Lower bounds from smaller clusters, for charges (+3, −1, −1, −1, −1) of masses (∞, 1.5, 1.5, 1, 1) in a plane

Five point charges move in a continuous plane, with H = Σ pᵢ²/2mᵢ + Σᵢ<ⱼ qᵢqⱼ/rᵢⱼ and ħ = 1. Particles 1 to 5 have charges +3, −1, −1, −1, −1 and masses ∞, 1.5, 1.5, 1, 1. E is the bottom of the spectrum, with identical particles symmetric in space. Labels such as 12 name groups of particles. Bound E by splitting H.

Bounds are rounded outwards (lower ones down, upper ones up). Gaps, and percentages of them, come from the printed numbers.

If H is split into pieces, E is at least the sum of their ground energies. An attraction −g/r with kinetic energy νk²/2, where the momentum k is conjugate to the separation, has the ground energy −2g²/ν. An isolated pair has ν = 1/mᵢ + 1/mⱼ:
attracting pairs | g | ν | energy alone
12, 13 | 3 | 2/3 | −27
14, 15 | 3 | 1 | −18

Drop the repulsions (23, 24, 25, 34, 35, 45) and divide each particle's kinetic energy equally among its attractions. Rounded down, the pairs get ν₁₂ = ν₁₃ = 2/3; ν₁₄ = ν₁₅ = 1, so E ≥ −2[2 × 9/(2/3) + 2 × 9/1] = −90.00. Letting each k mix in the other particles' momenta was found to gain under 2%.

A triple can also keep part of a repulsion. Each takes a positive part of the kinetic form, which fixes its three ν (rounded here, with their shares of the isolated values; the rest of each is spent in triples that lack that pair). Its energy is at least inf (hφ)/φ for its Hamiltonian h and any φ > 0 (Barta). Here log φ is a polynomial of 255 terms in compactified distances, and Bernstein expansions verify the infimum. With optimized shares:
123: potential −1.32/r₁₂ − 1.32/r₁₃ + 1/r₂₃, with ν₁₂ = 0.2800 (42%), ν₁₃ = 0.2800 (42%), ν₂₃ = 0.5100 (38%). Its pair 12 alone would have −12.45, and the triple is above −15.981.
124 (and likewise 125, 134, 135): potential −0.84/r₁₂ − 1.08/r₁₄ + 1/r₂₄, with ν₁₂ = 0.1930 (29%), ν₁₄ = 0.3388 (34%), ν₂₄ = 0.4704 (28%). Its pair 12 alone would have −7.312, and the triple is above −7.906.
145: potential −0.84/r₁₄ − 0.84/r₁₅ + 1/r₄₅, with ν₁₄ = 0.3201 (32%), ν₁₅ = 0.3201 (32%), ν₄₅ = 0.5819 (29%). Its pair 14 alone would have −4.409, and the triple is above −4.539.
So E ≥ −15.981 − 4 × 7.906 − 4.539 ≥ −52.15.

From above, 300 correlated Gaussians give E ≤ −49.72, in ball arithmetic. Relative to that energy:
pieces | E ≥ | gap | seconds
pairs, equal shares | −90.00 | 81% | –
triples | −52.15 | 4.9% | 95
Thus −52.15 ≤ E ≤ −49.72, from the row for triples. Triples close 94% of the gap that pairs leave.

The rest is uncertified. The triples' own trial energies add up to −51.61, so up to about 22% of their gap comes from bounding them, and the rest from the splitting. With the repulsions dropped, the best triples would give about −90.0. In the Gaussian state the repulsion is 7.86 (23), 17.5 (24, 25, 34, 35) and 2.78 (45), or 70% of the pairs' gap of 40.28. Each triple's mean in that state exceeds its bound. The last column is the loss, relative to |E|, of the best splitting without that triple and its copies.
triple | mean | excess, over all copies | loss without it
123 | −15.557 | 0.424 | 16%
124 (×4) | −7.509 | 1.588 | 45%
145 | −4.134 | 0.405 | 6.2%

The relaxations' optimal ⟨1/r⟩, beside the Gaussian state's:
pairs | coupling | triples' optimum | Gaussians
12, 13 | −3 | 15 | 15.0
14, 15 | −3 | 6.7 | 6.27
23 | +1 | 6.8 | 7.86
24, 25, 34, 35 | +1 | 3.9 | 4.37
45 | +1 | 2.3 | 2.78